A donor in a square quantum well in a strong magnetic field

A unit charge sits at the origin, and the electron is kept to 0 < z < 2 by hard walls, with no image forces. In effective atomic units the nonrelativistic electron has H = ½(p + A)² − 100 − 1/r, with A = 100(−y, x, 0), so B = 200, and the lowest Landau level is at 0. In the 3D continuum, enclose E, the second level with L_z = 0.

Bounds, including those on constants and percentages, are rounded outwards (lower ones down, upper ones up), as are the least and greatest depths. Gaps and percentages come from the printed numbers.

Since 1/r ≤ 1/z, one-dimensional hydrogen gives E ≥ −1/8. Binding is measured from the empty well's second level, ½π² ≈ 4.934802.

The Landau level n costs 200n. Let Vₙ(z) be the attraction's element between levels 0 and n. A unit charge at the origin has V₀ = 10·g, with ζ = 10·|z| and g = √π exp(ζ²) erfc ζ. That peaks at √(100π) ≤ 17.8, where (Vₙ/V₀)² = 1/4, 9/64 and 25/256 for n = 1, 2, 3, and falls as 1/|z| − 0.005/|z|³. On n ≥ 1, a computed matrix norm gives 1/r ≤ 1.61n√B, so the attraction and E use at most 1.61/√200 + 4.9349/200 ≤ 0.14 of those levels' cost. Completing the square on them puts E between the second levels of the 1D wells V₀ and
  W = V₀ + Y/0.86,  Y = Σ Vₙχₙ over all n ≥ 1.
Freezing z gives χₙ = Vₙ/(200n), and Schur's test allows the smoothed χₙ = (200n + ½p_z²)⁻¹Vₙ, taken on the whole line. The table's Y is summed from unrounded Vₙ.
z | axial attraction | V₀ | V₁ | V₂ | frozen Y | smoothed Y
0 | ∞ | 17.7 | 8.86 | 6.6 | 0.69 | 0.35
0.025 | 40.0 | 13.7 | 5.18 | 3.2 | 0.18 | 0.14
0.05 | 20.0 | 10.9 | 3.18 | 1.7 | 0.060 | 0.064
0.1 | 10.0 | 7.58 | 1.37 | 0.50 | 0.010 | 0.014
0.2 | 5.00 | 4.53 | 0.370 | 0.072 | 7.0e-4 | 0.0011
0.5 | 2.00 | 1.96 | 0.0358 | 0.0018 | 6.4e-6 | 7.4e-6
2 | 0.500 | 0.499 | 6.20e-4 | 2.3e-6 | 1.9e-9 | 1.9e-9

The nodes of u″ = −q²u, q² = 2(depth + ε), count the levels below ε. Take ε = 3.23 with the frozen W's greatest depth in each step, and ε = 3.57 with V₀'s least. Start from u(0) = 0, and carry q and u′/u unrounded.
z | greatest | q | final u′/u | least | q | final u′/u
0 to 0.09 | 18.6 | 6.61 | 9.77 | 8.07 | 4.82 | 10.4
0.09 to 0.14 | 8.12 | 4.76 | 5.75 | 5.99 | 4.37 | 6.17
0.14 to 0.18 | 6.02 | 4.30 | 4.06 | 4.93 | 4.12 | 4.39
0.18 to 0.23 | 4.95 | 4.04 | 2.68 | 4.01 | 3.89 | 2.96
0.23 to 0.28 | 4.03 | 3.81 | 1.71 | 3.37 | 3.73 | 1.97
0.28 to 0.33 | 3.39 | 3.64 | 0.959 | 2.89 | 3.59 | 1.19
0.33 to 0.38 | 2.91 | 3.50 | 0.323 | 2.54 | 3.50 | 0.545
0.38 to 0.44 | 2.56 | 3.40 | −0.374 | 2.21 | 3.40 | −0.154
0.44 to 0.52 | 2.23 | 3.30 | −1.31 | 1.88 | 3.30 | −1.06
0.52 to 0.61 | 1.9 | 3.20 | −2.57 | 1.61 | 3.22 | −2.24
0.61 to 0.8 | 1.62 | 3.11 | −10.5 | 1.23 | 3.10 | −8.32
0.8 to 1.2 | 1.25 | 2.99 | 2.28 (after a node) | 0.829 | 2.97 | 2.64 (after a node)
1.2 to 1.4 | 0.833 | 2.85 | 0.302 | 0.71 | 2.93 | 0.437
1.4 to 1.6 | 0.713 | 2.81 | −1.37 | 0.623 | 2.90 | −1.33
1.6 to 2 | 0.625 | 2.78 | −2400 | 0.499 | 2.85 | 539 (after a node)
With 1 and 2 nodes, 3.23 ≤ E ≤ 3.57.

With fine steps, and χ₁ to χ_N smoothed and used in the trial f(z)(|0⟩ + Σχₙ|n⟩):
N | lower | upper | gap/binding | seconds
0 | 3.42499 | 3.42543 | 0.029% | 0.1
1 | 3.42492 | 3.42537 | 0.030% | 0.1
Relative gaps use the electron's binding energy at the best upper bound, 1.509432. The adiabatic approximation, which keeps V₀ alone, has its level between 3.42531 and 3.42543. So the fine steps account for a gap of at most 0.0080%, and that approximation misses at most 0.030% of the binding. The binding energy is overstated 3.4 times by 1/r ≤ 1/z.

The adiabatic state has ⟨V₀⟩ ≈ 1.52, ⟨z⟩ ≈ 1.0 and √⟨z²⟩ ≈ 1.16 (uncertified), and rms distance from the axis √(2/200) ≈ 0.100.

Varying the lower wall's z at fixed width:
lower wall's z | lower | upper
0 | 3.42492 | 3.42537
−0.25 | 1.9342 | 1.9367
−0.5 | 1.7750 | 1.7767
−0.75 | 2.2211 | 2.2223
−1 | 2.56192 | 2.56273